# Superexchange as a rigorous lower bound: one C–C π bond and one C–N σ bond of the molecule C=C=C(C)N with its C3–N bond stretched to 2.40 Å

The molecule C₄H₇N (SMILES C=C=C(C)N, with its heavy atoms numbered from the left), with its C3–N bond stretched from 1.41 to 2.40 Å. Bond lengths in Å: C1–C2 1.30. We keep 4 electrons in 4 atom-centred combinations of RHF/6-31G orbitals, and freeze the other 34. They are 1 = p(C1), 2 = p(C2), 3 = sp(C3→N), 4 = sp(N→C3). Only the Coulomb integrals (pp|qq) are kept, and the mean field of the others is included in h.

H = Σ h_pq E_pq + ½ Σ (pq|rs) (E_pq E_rs − δ_qr E_ps), where E_pq = a†_p↑ a_q↑ + a†_p↓ a_q↓. It is defined by these rounded integrals, in units of 10 millihartree, with h_pq = h_qp and (pq|rs) = (qp|rs) = (rs|pq). Any others are zero.
h11 = −102, h22 = −117, h33 = −120, h44 = −112, h12 = −17, h13 = 3, h23 = −14, h24 = 2, h34 = −11
(11|11) = 61, (11|22) = 34, (11|33) = 18, (11|44) = 13, (22|22) = 65, (22|33) = 32, (22|44) = 17, (33|33) = 66, (33|44) = 30, (44|44) = 68

Proved bounds are rounded outwards, and the gaps between them come from the printed numbers. Means, estimates and other approximate numbers below are rounded one at a time, so a list of them can miss its exact total in the last digit, and one that shows as zero may just be small. The bounds and gains that are used to compare choices come from unrounded coefficients, so a proof with rounded ones can differ from them. Choices that are combined are tuned again together, so their gains do not simply add.

The aim is to bound the lowest energy E of 4 electrons from below, starting from the limit of weak hopping. Write n_p = E_pp, T_pq = E_pq + E_qp and S_p for the spin in orbital p, with numbers in place of subscripts, as in T12.

## Charges, spins and hops

H = D − 17 T12 + 3 T13 − 14 T23 + 2 T24 − 11 T34,
where D depends only on the occupations. It is Σ h_pp n_p, plus (pp|pp) for each doubly occupied orbital, plus (pp|qq) n_p n_q for each p < q.

Writing the occupations of orbitals 1 to 4 in a row, D is lowest for 1111, where it is −307. If the hops t T_pq between two singly occupied orbitals lead to occupations that are higher by Δ and Δ′, second-order perturbation theory lowers their singlet by J ≈ 2t²/Δ + 2t²/Δ′. That is Anderson's superexchange, which is an estimate and not a bound.

| hop | t | rise in D | estimated J |
| --- | --- | --- | --- |
| T12 | −17 | 24 (to 2011), 34 (to 0211) | 41.08 |
| T13 | 3 | 46 (to 2101), 45 (to 0121) | 0.79 |
| T23 | −14 | 39 (to 1201), 28 (to 1021) | 24.05 |
| T24 | 2 | 66 (to 1210), 33 (to 1012) | 0.36 |
| T34 | −11 | 48 (to 1120), 26 (to 1102) | 14.35 |

## A trial state

H is small enough to diagonalize numerically, so we use the ground state to choose the total spin and up to six ways to pair the spins. Start from a spin state Φ with the occupations 1111, creating the electrons in the order of their orbitals. A bracket [pq] means that the spins of p and q are ↑↓ − ↓↑. Then mix in the hops, with amplitudes that are tuned between 0 and twice the estimate −t/Δ, and rounded:
Φ = 5[12][34] − [13][24]
X = 0.43 E12 + 0.39 E21 − 0.13 E13 + 0.26 E23 + 0.32 E32 − 0.12 E42 + 0.22 E34 + 0.34 E43
ψ = (1 + X + X²/2) Φ
Summing exactly over its determinants gives, for the main couplings and hops,
⟨S1·S2⟩ ≈ −0.51, ⟨S2·S3⟩ ≈ −0.11, ⟨S3·S4⟩ ≈ −0.57
⟨T12⟩ ≈ 1.59, ⟨T23⟩ ≈ 0.62, ⟨T34⟩ ≈ 1.29
The hops contribute −49.829 to its energy and the rest of H −293.523, both rounded up, so E ≤ −343.35.

## Completing the square on each hop

When orbitals p and q hold two electrons, T_pq connects only their singlet |s⟩ to |20⟩ and |02⟩, each with the amplitude √2. For any α, α′ > 0 take the vectors x = α|20⟩ + √2 t|s⟩ and y = α′|02⟩ + √2 t|s⟩. The nonnegative operator xx†/α + yy†/α′ is then that part of t T_pq, plus α|20⟩⟨20| + α′|02⟩⟨02| + J|s⟩⟨s|. When they hold one or three electrons, T_pq has the eigenvalues ±1, so t T_pq + |t| ≥ 0. Altogether,
t T_pq ≥ −F(n_p, n_q) − J |s⟩⟨s|, with J = 2t²/α + 2t²/α′,
where F(2, 0) = α, F(0, 2) = α′, F = |t| when n_p + n_q is odd, and F = 0 otherwise. On singly occupied orbitals |s⟩⟨s| = ¼ − S_p·S_q.

A larger α gives a smaller J, but it is taken from the energy of the ionic occupations, which mustn't sink below the rest. So α can be about Δ, less |t| for each other hop that the transfer leaves with an odd number of electrons, plus the spin energy that the transfer destroys. Occupations with two transfers limit the sum of two α, and at a fixed sum, Σ t²/α is least with each α in proportion to |t|. These values were tuned numerically, and each J is rounded up. To allow for rounding, the tuning for a proof keeps 1.5 millihartree to spare on all the occupations but those of Φ.

| hop | Σ of the sizes of the other hops at its ends | α | α′ | J |
| --- | --- | --- | --- | --- |
| T12 | 19 | 41 | 43 | 27.54 |
| T13 | 42 | 23 | 37 | 1.27 |
| T23 | 33 | 28 | 34 | 25.53 |
| T24 | 42 | 25 | 15 | 0.86 |
| T34 | 19 | 37 | 29 | 14.89 |

Now H is at least D − Σ F plus spin terms. These are −J/4 for each hop whose orbitals are both singly occupied, and the Heisenberg model
27.54 S1·S2 + 1.27 S1·S3 + 25.53 S2·S3 + 0.86 S2·S4 + 14.89 S3·S4

## Bounding the spins

Each S_p·S_q lies between −¾ and ¼, which gives about −52.57. But a spin can't satisfy all its couplings at once, so split the model into clusters and bound each whole. Three spins with the couplings a, b and c have their lowest doublet at −(a + b + c)/4 − ½ √(a² + b² + c² − ab − bc − ca), because adding (a + b + c)/4 leaves an operator whose square is constant on doublets. The formula for three spins also gives the lowest singlet of four spins, with a, b, c = J12 + J34, J13 + J24, J14 + J23 in terms of their couplings. Every level of four spins that isn't a singlet appears among the four states with one spin down.

- 27.54 S1·S2 + 1.27 S1·S3 + 25.53 S2·S3 + 0.86 S2·S4 + 14.89 S3·S4 has a, b, c = 42.43, 2.13, 25.53, so the lowest singlet is near −35.05, the lowest state with one spin down near −24.27 and the state with all spins up near 17.52. It is at least −35.05.

With −J/4 for each hop between lone spins, summed and rounded down, the spin terms in 1111 are at least −35.05 − 17.53 = −52.58.

## Checking the occupations

An empty or doubly occupied orbital has no spin, so it drops out of its clusters, and what is left of each is bounded in the same way, rounding down. What remains is a classical problem: to find the lowest total among the 19 ways to occupy the orbitals. The closest contenders are these.

| occupations | D − D(1111) | Σ F | spin terms, at least | total |
| --- | --- | --- | --- | --- |
| 1111 | 0 | 0 | −52.58 | −52.58 |
| 2011 | 24 | 60 | −14.9 | −50.9 |
| 1102 | 26 | 48 | −27.55 | −49.55 |
| 0202 | 50 | 100 | 0 | −50 |
| 2020 | 62 | 112 | 0 | −50 |
| 0220 | 92 | 142 | 0 | −50 |

The other 13 have totals of at least −48. Hence E ≥ −307 − 52.58 = −359.58.

The lower bound is at most 16.23 below the upper bound. Evaluating each nonnegative part in ψ shows where that slack lies.

| part | slack |
| --- | --- |
| the squares for T12 | 2.29 |
| the squares for T23 | 4.24 |
| the squares for T34 | 2.37 |
| the squares for the weaker hops | 3.56 |
| the bounds on the spin terms | 0.34 |
| occupations whose total isn't the lowest | 3.43 |

## Letting α depend on the other orbitals

A transfer can cost much less once other electrons have moved, and a single α has to respect the cheapest case. The least rise in D for each of the main hops between lone spins, first from 1111 and then from any occupations with one electron at each of its ends, is: T12, 24 and 14; T13, 45 and 26; T23, 28 and −1; T24, 33 and 14; T34, 26 and 16.

The other orbitals' occupations commute with T_pq, so its squares may depend on them. When they differ from those in 1111, use other values β and β′ in place of α and α′. The singlet then costs 2t²/β + 2t²/β′, and any excess over J, rounded up, becomes F(1, 1).

With everything optimized again and nothing rounded, the bound would be about −358.68 without any β. From there, using β for one hop would gain (computed, not proved): T12, 1.78; T13, 0.03; T23, 4.61; T24, 0.03; T34, 1.91. Doing it for all of these would gain 4.66. A hop can help with others though not alone, so start from all of them, and leave out each in turn, smallest gain first, if nine tenths of that total remains. Do it for T23.

| hop | α | α′ | J | β, β′ and F(1, 1) |
| --- | --- | --- | --- | --- |
| T12 | 38 | 48 | 27.26 | none |
| T13 | 25 | 25 | 1.44 | none |
| T23 | 53 | 42 | 16.73 | 22, 22, 18.91 |
| T24 | 16 | 16 | 1 | none |
| T34 | 48 | 26 | 14.35 | none |

The clusters become
- 27.26 S1·S2 + 1.44 S1·S3 + 16.73 S2·S3 + S2·S4 + 14.35 S3·S4 has a, b, c = 41.61, 2.44, 16.73, so the lowest singlet is near −32.36, the lowest state with one spin down near −19.85 and the state with all spins up near 15.20. It is at least −32.37.

With −J/4 for each hop between lone spins, summed and rounded down, the spin terms in 1111 are at least −32.37 − 15.2 = −47.57.

| occupations | D − D(1111) | Σ F | spin terms, at least | total |
| --- | --- | --- | --- | --- |
| 1111 | 0 | 0 | −47.57 | −47.57 |
| 2011 | 24 | 57 | −14.36 | −47.36 |
| 1102 | 26 | 45 | −27.27 | −46.27 |
| 1021 | 28 | 75 | 0 | −47 |
| 0211 | 34 | 67 | −14.36 | −47.36 |
| 1201 | 39 | 86 | 0 | −47 |
| 1120 | 48 | 67 | −27.27 | −46.27 |
| 0202 | 50 | 96 | 0 | −46 |
| 2002 | 60 | 105 | 0 | −45 |
| 2020 | 62 | 108 | 0 | −46 |

The other 9 have totals of at least −45. Hence E ≥ −307 − 47.57 = −354.57.

The lower bound is at most 11.22 below the upper bound. Evaluating each nonnegative part in ψ shows where that slack lies.

| part | slack |
| --- | --- |
| the squares for T12 | 2.25 |
| the squares for T23 | 2.47 |
| the squares for T34 | 2.12 |
| the squares for the weaker hops | 3.44 |
| the bounds on the spin terms | 0.01 |
| occupations whose total isn't the lowest | 0.92 |
| rounding of the total and of the rows above | 0.01 |

## Result

So −354.57 ≤ E ≤ −343.35 is proved for this Hamiltonian. The window is 11.22 wide (about 112 millihartree). Diagonalizing in floating point gives E ≈ −344.78, which isn't part of the proof.

# The same method for 4 electrons in 5 orbitals of vinyllithium with its C2–H4 bond stretched to 2.40 Å

Vinyllithium (C₂H₃Li, SMILES [Li]C=C, with its heavy atoms numbered from the left), with its C2–H4 bond stretched from 1.09 to 2.40 Å. Bond lengths in Å: C2–C3 1.33. We keep 4 electrons in 5 atom-centred combinations of RHF/6-31G orbitals, and freeze the other 14. They are 1 = p(C2→H4), 2 = s(H4), 3 = pz(C2), 4 = pz(C3), 5 = pz(Li). Only the Coulomb integrals (pp|qq) and the larger exchange integrals (pq|pq) are kept, and the mean field of the others is included in h.

H = Σ h_pq E_pq + ½ Σ (pq|rs) (E_pq E_rs − δ_qr E_ps), where E_pq = a†_p↑ a_q↑ + a†_p↓ a_q↓. It is defined by these rounded integrals, in millihartree, with h_pq = h_qp and (pq|rs) = (qp|rs) = (rs|pq). Any others are zero.
h11 = −1287, h22 = −1044, h33 = −1267, h44 = −1137, h55 = −563, h12 = −90, h34 = −148, h35 = −55, h45 = −22
(11|11) = 599, (11|22) = 259, (11|33) = 544, (11|44) = 315, (11|55) = 180, (22|22) = 578, (22|33) = 221, (22|44) = 171, (22|55) = 119, (33|33) = 631, (33|44) = 329, (33|55) = 192, (44|44) = 606, (44|55) = 163, (55|55) = 217
(13|13) = 35

The aim is to bound the lowest energy E of 4 electrons from below, starting from the limit of weak hopping.

## Charges, spins and hops

An exchange integral K = (pq|pq) contributes −2K S_p·S_q − ½ K n_p n_q, and also moves a pair between the occupations (n_p, n_q) = (2, 0) and (0, 2) with the amplitude K. Adding K to the energy of each of those two makes that pair hopping a square. Dropping these squares leaves
H ≥ D − 90 T12 − 148 T34 − 55 T35 − 22 T45 − 70 S1·S3,
where D depends only on the occupations. It is Σ h_pp n_p, plus (pp|pp) for each doubly occupied orbital, plus ((pp|qq) − ½ K) n_p n_q for each p < q, less K where they hold (2, 0) or (0, 2).

Writing the occupations of orbitals 1 to 5 in a row, D is lowest for 11110, where it is −2913.5.

| hop | t | rise in D | estimated J |
| --- | --- | --- | --- |
| T12 | −90 | 546.5 (to 20110), 112.5 (to 02110) | 173.6 |
| T34 | −148 | 433.5 (to 11200), 145.5 (to 11020) | 402.1 |
| T35 | −55 | 89.5 (to 11011) | none |
| T45 | −22 | 250 (to 11101) | none |

## A trial state

H is small enough to diagonalize numerically, so we use the ground state to choose the total spin and up to six ways to pair the spins. Start from a spin state Φ with the occupations 11110, creating the electrons in the order of their orbitals. A bracket [pq] means that the spins of p and q are ↑↓ − ↓↑. Then mix in the hops, with amplitudes that are tuned between 0 and twice the estimate −t/Δ, and rounded:
Φ = 10[12][34] − [13][24]
X = 0.16 E12 + 0.45 E21 + 0.3 E34 + 0.48 E43 + 0.27 E53 + 0.18 E54
ψ = (1 + X + X²/2) Φ
Summing exactly over its determinants gives, for the main couplings and hops,
⟨S1·S2⟩ ≈ −0.59, ⟨S1·S3⟩ ≈ 0.03, ⟨S3·S4⟩ ≈ −0.50
⟨T12⟩ ≈ 1.45, ⟨T34⟩ ≈ 1.65, ⟨T35⟩ ≈ 0.51
The hops contribute −414.8 to its energy and the rest of H −2806.5, both rounded up, so E ≤ −3221.3.

## Completing the square on each hop

These values were tuned numerically, and each J is rounded up.

| hop | Σ of the sizes of the other hops at its ends | α | α′ | J |
| --- | --- | --- | --- | --- |
| T12 | 0 | 381 | 227 | 113.9 |
| T34 | 77 | 420 | 366 | 224 |
| T35 | 170 | 64 | 453 | 107.9 |
| T45 | 203 | 27 | 242 | 39.9 |

A hop that has an odd number of electrons in 11110 itself would lose a whole |t| there. But its two values of F need only have a product of at least t², so move most of the cost to the other side:
T35: F(0, 1) = 151 and F(1, 0) = 20.1
T45: F(0, 1) = 110 and F(1, 0) = 4.4

Now H is at least D − Σ F plus spin terms. These are −J/4 for each hop whose orbitals are both singly occupied, and the Heisenberg model
113.9 S1·S2 − 70 S1·S3 + 224 S3·S4 + 107.9 S3·S5 + 39.9 S4·S5

## Bounding the spins

In 11110 only orbitals 1, 2, 3 and 4 have spins, so concentrate on the couplings among those, and bound each of the others by itself. Each S_p·S_q lies between −¾ and ¼, which gives about −270.9. But a spin can't satisfy all its couplings at once, so split the model into clusters and bound each whole.

- 113.9 S1·S2 − 70 S1·S3 + 224 S3·S4 has a, b, c = 337.9, −70, 0, so the lowest singlet is near −255.9, the lowest state with one spin down near −144.0 and the state with all spins up near 67.0. It is at least −255.9.

With −J/4 for each hop between lone spins, summed and rounded down, the spin terms in 11110 are at least −255.9 − 84.5 = −340.4.

## Checking the occupations

What remains is a classical problem: to find the lowest total among the 45 ways to occupy the orbitals. The closest contenders are these.

| occupations | D − D(11110) | Σ F | spin terms, at least | total |
| --- | --- | --- | --- | --- |
| 11110 | 0 | 24.5 | −340.4 | −364.9 |
| 11011 | 89.5 | 299 | −154 | −363.5 |
| 01111 | 97.5 | 90 | −372 | −364.5 |
| 02110 | 112.5 | 251.5 | −224 | −363 |
| 11020 | 145.5 | 393 | −114 | −361.5 |
| 01201 | 313.5 | 675 | 0 | −361.5 |
| 02200 | 349.5 | 711 | 0 | −361.5 |
| 20011 | 356.5 | 680 | −40 | −363.5 |
| 20002 | 714.5 | 1076 | 0 | −361.5 |

The other 36 have totals of at least −278.5. Hence E ≥ −2913.5 − 364.9 = −3278.4.

The lower bound is at most 57.1 below the upper bound.

| part | slack |
| --- | --- |
| the squares for T12 | 10.5 |
| the squares for T34 | 12.6 |
| the squares for T35 | 1.3 |
| the squares for T45 | 0.9 |
| the squares for pair hopping | 0.9 |
| the bounds on the spin terms | 0.2 |
| occupations whose total isn't the lowest | 30.6 |
| rounding of the total and of the rows above | 0.1 |

## Letting α depend on the other orbitals

The least rise in D for each of the main hops between lone spins, first from 11110 and then from any occupations with one electron at each of its ends, is: T12, 112.5 and −84; T34, 145.5 and −51.

The other orbitals' occupations commute with T_pq, so its squares may depend on them. When they differ from those in 11110, use other values β and β′ in place of α and α′.

With everything optimized again and nothing rounded, the bound would be about −3276.9 without any β. From there, using β for one hop would gain (computed, not proved): T12, 7.4; T34, 18.1. Doing it for all of these would gain 26.5. A hop can help with others though not alone, so start from all of them, and leave out each in turn, smallest gain first, if nine tenths of that total remains. Do it for T12 and T34.

| hop | α | α′ | J | β, β′ and F(1, 1) |
| --- | --- | --- | --- | --- |
| T12 | 643 | 209 | 102.8 | 324, 248, 12.6 |
| T34 | 583 | 335 | 206 | 365, 475, 6.3 |
| T35 | 71 | 465 | 98.3 | none |
| T45 | 31 | 261 | 35 | none |

T35: F(0, 1) = 128 and F(1, 0) = 23.7
T45: F(0, 1) = 139 and F(1, 0) = 3.5

The clusters become
- 102.8 S1·S2 − 70 S1·S3 + 206 S3·S4 has a, b, c = 308.8, −70, 0, so the lowest singlet is near −234.3, the lowest state with one spin down near −133.6 and the state with all spins up near 59.7. It is at least −234.3.

With −J/4 for each hop between lone spins, summed and rounded down, the spin terms in 11110 are at least −234.3 − 77.2 = −311.5.

| occupations | D − D(11110) | Σ F | spin terms, at least | total |
| --- | --- | --- | --- | --- |
| 11110 | 0 | 27.2 | −311.5 | −338.7 |
| 11011 | 89.5 | 288.6 | −137.9 | −337 |
| 01111 | 97.5 | 96.3 | −339.5 | −338.3 |
| 02110 | 112.5 | 242.5 | −206 | −336 |
| 11020 | 145.5 | 378.6 | −102.8 | −335.9 |
| 01201 | 313.5 | 649 | 0 | −335.5 |
| 02200 | 349.5 | 684 | 0 | −334.5 |
| 11200 | 433.5 | 666.6 | −102.8 | −335.9 |
| 20110 | 546.5 | 676.5 | −206 | −336 |
| 20002 | 714.5 | 1050 | 0 | −335.5 |

The other 35 have totals of at least −334.5. Hence E ≥ −2913.5 − 338.7 = −3252.2.

The lower bound is at most 30.9 below the upper bound.

| part | slack |
| --- | --- |
| the squares for T12 | 7.5 |
| the squares for T34 | 10.3 |
| the squares for T35 | 2.7 |
| the squares for T45 | 1.6 |
| the squares for pair hopping | 0.9 |
| the bounds on the spin terms | 0.3 |
| occupations whose total isn't the lowest | 7.5 |
| rounding of the total and of the rows above | 0.1 |

## Result

So −3252.2 ≤ E ≤ −3221.3 is proved for this Hamiltonian. The window is 30.9 millihartree wide. Diagonalizing in floating point gives E ≈ −3232.2, which isn't part of the proof.

# The same method for two C–H σ bonds and one empty orbital of the molecule [CH3][K] with its C–H3, C–H4 and C–H5 bonds stretched to 2.15 Å

The molecule CH₃K (SMILES [CH3][K]), with its C–H3, C–H4 and C–H5 bonds stretched from 1.09 to 2.15 Å. We keep 4 electrons in 5 atom-centred combinations of RHF/def2-SVP orbitals, and freeze the other 24. They are 1 = p(C→H4), 2 = s(H4), 3 = p(C→H5), 4 = s(H5), 5 = p(K). Only the Coulomb integrals (pp|qq) and the larger exchange integrals (pq|pq) are kept, and the mean field of the others is included in h.

H = Σ h_pq E_pq + ½ Σ (pq|rs) (E_pq E_rs − δ_qr E_ps), where E_pq = a†_p↑ a_q↑ + a†_p↓ a_q↓. It is defined by these rounded integrals, in units of 5 millihartree, with h_pq = h_qp and (pq|rs) = (qp|rs) = (rs|pq). Any others are zero.
h11 = −258, h22 = −217, h33 = −257, h44 = −217, h55 = −93, h12 = −17, h13 = −3, h15 = 4, h24 = −1, h25 = 5, h34 = −18, h35 = −2, h45 = −2
(11|11) = 120, (11|22) = 56, (11|33) = 105, (11|44) = 46, (11|55) = 29, (22|22) = 126, (22|33) = 46, (22|44) = 30, (22|55) = 25, (33|33) = 120, (33|44) = 56, (33|55) = 29, (44|44) = 124, (44|55) = 24, (55|55) = 37
(13|13) = 7

The aim is to bound the lowest energy E of 4 electrons from below, starting from the limit of weak hopping.

## Charges, spins and hops

An exchange integral K = (pq|pq) contributes −2K S_p·S_q − ½ K n_p n_q, and also moves a pair between the occupations (n_p, n_q) = (2, 0) and (0, 2) with the amplitude K. Adding K to the energy of each of those two makes that pair hopping a square. Dropping these squares leaves
H ≥ D − 17 T12 − 3 T13 + 4 T15 − T24 + 5 T25 − 18 T34 − 2 T35 − 2 T45 − 14 S1·S3,
where D depends only on the occupations. It is Σ h_pp n_p, plus (pp|pp) for each doubly occupied orbital, plus ((pp|qq) − ½ K) n_p n_q for each p < q, less K where they hold (2, 0) or (0, 2).

Writing the occupations of orbitals 1 to 5 in a row, D is lowest for 11110, where it is −613.5.

| hop | t | rise in D | estimated J |
| --- | --- | --- | --- |
| T12 | −17 | 94.5 (to 20110), 39.5 (to 02110) | 20.75 |
| T13 | −3 | 10.5 (to 21010), 12.5 (to 01210) | 3.15 |
| T15 | 4 | 39.5 (to 01111) | none |
| T24 | −1 | 96 (to 12100), 94 (to 10120) | 0.04 |
| T25 | 5 | 74 (to 10111) | none |
| T34 | −18 | 95.5 (to 11200), 36.5 (to 11020) | 24.54 |
| T35 | −2 | 38.5 (to 11011) | none |
| T45 | −2 | 75 (to 11101) | none |

## A trial state

H is small enough to diagonalize numerically, so we use the ground state to choose the total spin and up to six ways to pair the spins. Start from a spin state Φ with the occupations 11110, creating the electrons in the order of their orbitals. A bracket [pq] means that the spins of p and q are ↑↓ − ↓↑. Then mix in the hops, with amplitudes that are tuned between 0 and twice the estimate −t/Δ, and rounded:
Φ = 5[12][34] − [13][24]
X = 0.19 E12 + 0.33 E21 + 0.07 E13 + 0.06 E31 − 0.13 E51 − 0.09 E52 + 0.19 E34 + 0.36 E43 + 0.06 E53 + 0.04 E54
ψ = (1 + X + X²/2) Φ
Summing exactly over its determinants gives, for the main couplings and hops,
⟨S1·S2⟩ ≈ −0.60, ⟨S1·S3⟩ ≈ 0.08, ⟨S3·S4⟩ ≈ −0.60
⟨T12⟩ ≈ 1.40, ⟨T25⟩ ≈ −0.28, ⟨T34⟩ ≈ 1.45
The hops contribute −53.047 to its energy and the rest of H −595.175, both rounded up, so E ≤ −648.22.

## Completing the square on each hop

These values were tuned numerically, and each J is rounded up.

| hop | Σ of the sizes of the other hops at its ends | α | α′ | J |
| --- | --- | --- | --- | --- |
| T12 | 13 | 65 | 54 | 19.6 |
| T13 | 41 | 4.8 | 4.7 | 7.58 |
| T15 | 29 | 1.5 | 17 | 23.22 |
| T24 | 42 | 2.5 | 2.6 | 1.57 |
| T25 | 26 | 4.7 | 97 | 11.16 |
| T34 | 8 | 67 | 55 | 21.46 |
| T35 | 32 | 0.54 | 17 | 15.29 |
| T45 | 30 | 1.8 | 39 | 4.65 |

A hop that has an odd number of electrons in 11110 itself would lose a whole |t| there. But its two values of F need only have a product of at least t², so move most of the cost to the other side:
T15: F(0, 1) = 13 and F(1, 0) = 1.24
T25: F(0, 1) = 17 and F(1, 0) = 1.48
T35: F(0, 1) = 6.6 and F(1, 0) = 0.61
T45: F(0, 1) = 6.9 and F(1, 0) = 0.58

Now H is at least D − Σ F plus spin terms. These are −J/4 for each hop whose orbitals are both singly occupied, and the Heisenberg model
19.6 S1·S2 − 6.42 S1·S3 + 23.22 S1·S5 + 1.57 S2·S4 + 11.16 S2·S5 + 21.46 S3·S4 + 15.29 S3·S5 + 4.65 S4·S5

## Bounding the spins

In 11110 only orbitals 1, 2, 3 and 4 have spins, so concentrate on the couplings among those, and bound each of the others by itself. Each S_p·S_q lies between −¾ and ¼, which gives about −33.58. But a spin can't satisfy all its couplings at once, so split the model into clusters and bound each whole.

- 19.6 S1·S2 − 6.42 S1·S3 + 1.57 S2·S4 + 21.46 S3·S4 has a, b, c = 41.06, −4.85, 0, so the lowest singlet is near −30.90, the lowest state with one spin down near −11.88 and the state with all spins up near 9.05. It is at least −30.9.

With −J/4 for each hop between lone spins, summed and rounded down, the spin terms in 11110 are at least −30.9 − 12.56 = −43.46.

## Checking the occupations

What remains is a classical problem: to find the lowest total among the 45 ways to occupy the orbitals. The closest contenders are these.

| occupations | D − D(11110) | Σ F | spin terms, at least | total |
| --- | --- | --- | --- | --- |
| 11110 | 0 | 3.91 | −43.46 | −47.37 |
| 11020 | 36.5 | 63.52 | −19.6 | −46.62 |
| 11011 | 38.5 | 27.6 | −59.06 | −48.16 |
| 01111 | 39.5 | 33 | −52.99 | −46.49 |
| 02110 | 39.5 | 63.89 | −21.47 | −45.86 |
| 20011 | 74.5 | 116.4 | −4.66 | −46.56 |
| 01201 | 77.5 | 111.6 | −11.16 | −45.26 |
| 20020 | 84.5 | 130.7 | 0 | −46.2 |
| 20002 | 177.5 | 222.8 | 0 | −45.3 |
| 00202 | 179.5 | 224.7 | 0 | −45.2 |

The other 35 have totals of at least −44.94. Hence E ≥ −613.5 − 48.16 = −661.66.

The lower bound is at most 13.44 below the upper bound.

| part | slack |
| --- | --- |
| the squares for T12 | 1.41 |
| the squares for T25 | 0.68 |
| the squares for T34 | 1.56 |
| the squares for the weaker hops | 3.14 |
| the squares for pair hopping | 0.12 |
| the bounds on the spin terms | 0.74 |
| occupations whose total isn't the lowest | 5.80 |
| rounding of the total and of the rows above | −0.01 |

## Letting α depend on the other orbitals

The least rise in D for each of the main hops between lone spins, first from 11110 and then from any occupations with one electron at each of its ends, is: T12, 39.5 and −7; T13, 10.5 and −9.5; T24, 94 and 74; T34, 36.5 and −10.

The other orbitals' occupations commute with T_pq, so its squares may depend on them. When they differ from those in 11110, use other values β and β′ in place of α and α′.

With everything optimized again and nothing rounded, the bound would be about −660.29 without any β. From there, using β for one hop would gain (computed, not proved): T12, 2.45; T13, 1.27; T24, 0.28; T34, 2.56. Doing it for all of these would gain 6.28. A hop can help with others though not alone, so start from all of them, and leave out each in turn, smallest gain first, if nine tenths of that total remains. Do it for T12, T13 and T34.

| hop | α | α′ | J | β, β′ and F(1, 1) |
| --- | --- | --- | --- | --- |
| T12 | 105 | 49 | 17.31 | 48, 64, 3.77 |
| T13 | 10 | 13 | 3.19 | 1.2, 1.3, 25.66 |
| T15 | 3 | 45 | 11.38 | none |
| T24 | 3 | 3 | 1.34 | none |
| T25 | 4.3 | 83 | 12.24 | none |
| T34 | 107 | 48 | 19.56 | 53, 66, 2.49 |
| T35 | 1.9 | 47 | 4.39 | none |
| T45 | 1.7 | 35 | 4.94 | none |

T15: F(0, 1) = 16 and F(1, 0) = 1
T25: F(0, 1) = 28 and F(1, 0) = 0.9
T35: F(0, 1) = 8.7 and F(1, 0) = 0.46
T45: F(0, 1) = 14 and F(1, 0) = 0.29

The clusters become
- 17.31 S1·S2 − 10.81 S1·S3 + 1.34 S2·S4 + 19.56 S3·S4 has a, b, c = 36.87, −9.47, 0, so the lowest singlet is near −28.05, the lowest state with one spin down near −11.94 and the state with all spins up near 6.85. It is at least −28.06.

With −J/4 for each hop between lone spins, summed and rounded down, the spin terms in 11110 are at least −28.06 − 10.35 = −38.41.

| occupations | D − D(11110) | Σ F | spin terms, at least | total |
| --- | --- | --- | --- | --- |
| 11110 | 0 | 2.65 | −38.41 | −41.06 |
| 21010 | 10.5 | 49.19 | −1.35 | −40.04 |
| 01210 | 12.5 | 51.09 | −1.35 | −39.94 |
| 11020 | 36.5 | 59.37 | −17.32 | −40.19 |
| 11011 | 38.5 | 33.47 | −46.25 | −41.22 |
| 01111 | 39.5 | 38.49 | −41.5 | −40.49 |
| 02110 | 39.5 | 60.54 | −19.56 | −40.6 |
| 10111 | 74 | 74.15 | −41.94 | −42.09 |
| 20110 | 94.5 | 115.24 | −19.56 | −40.3 |
| 11200 | 95.5 | 118.57 | −17.32 | −40.39 |

The other 35 have totals of at least −39.35. Hence E ≥ −613.5 − 42.09 = −655.59.

The lower bound is at most 7.37 below the upper bound.

| part | slack |
| --- | --- |
| the squares for T12 | 0.98 |
| the squares for T25 | 0.26 |
| the squares for T34 | 1.07 |
| the squares for the weaker hops | 2.36 |
| the squares for pair hopping | 0.12 |
| the bounds on the spin terms | 0.31 |
| occupations whose total isn't the lowest | 2.26 |
| rounding of the total and of the rows above | 0.01 |

## Result

So −655.59 ≤ E ≤ −648.22 is proved for this Hamiltonian. The window is 7.37 wide (about 37 millihartree). Diagonalizing in floating point gives E ≈ −649.01, which isn't part of the proof.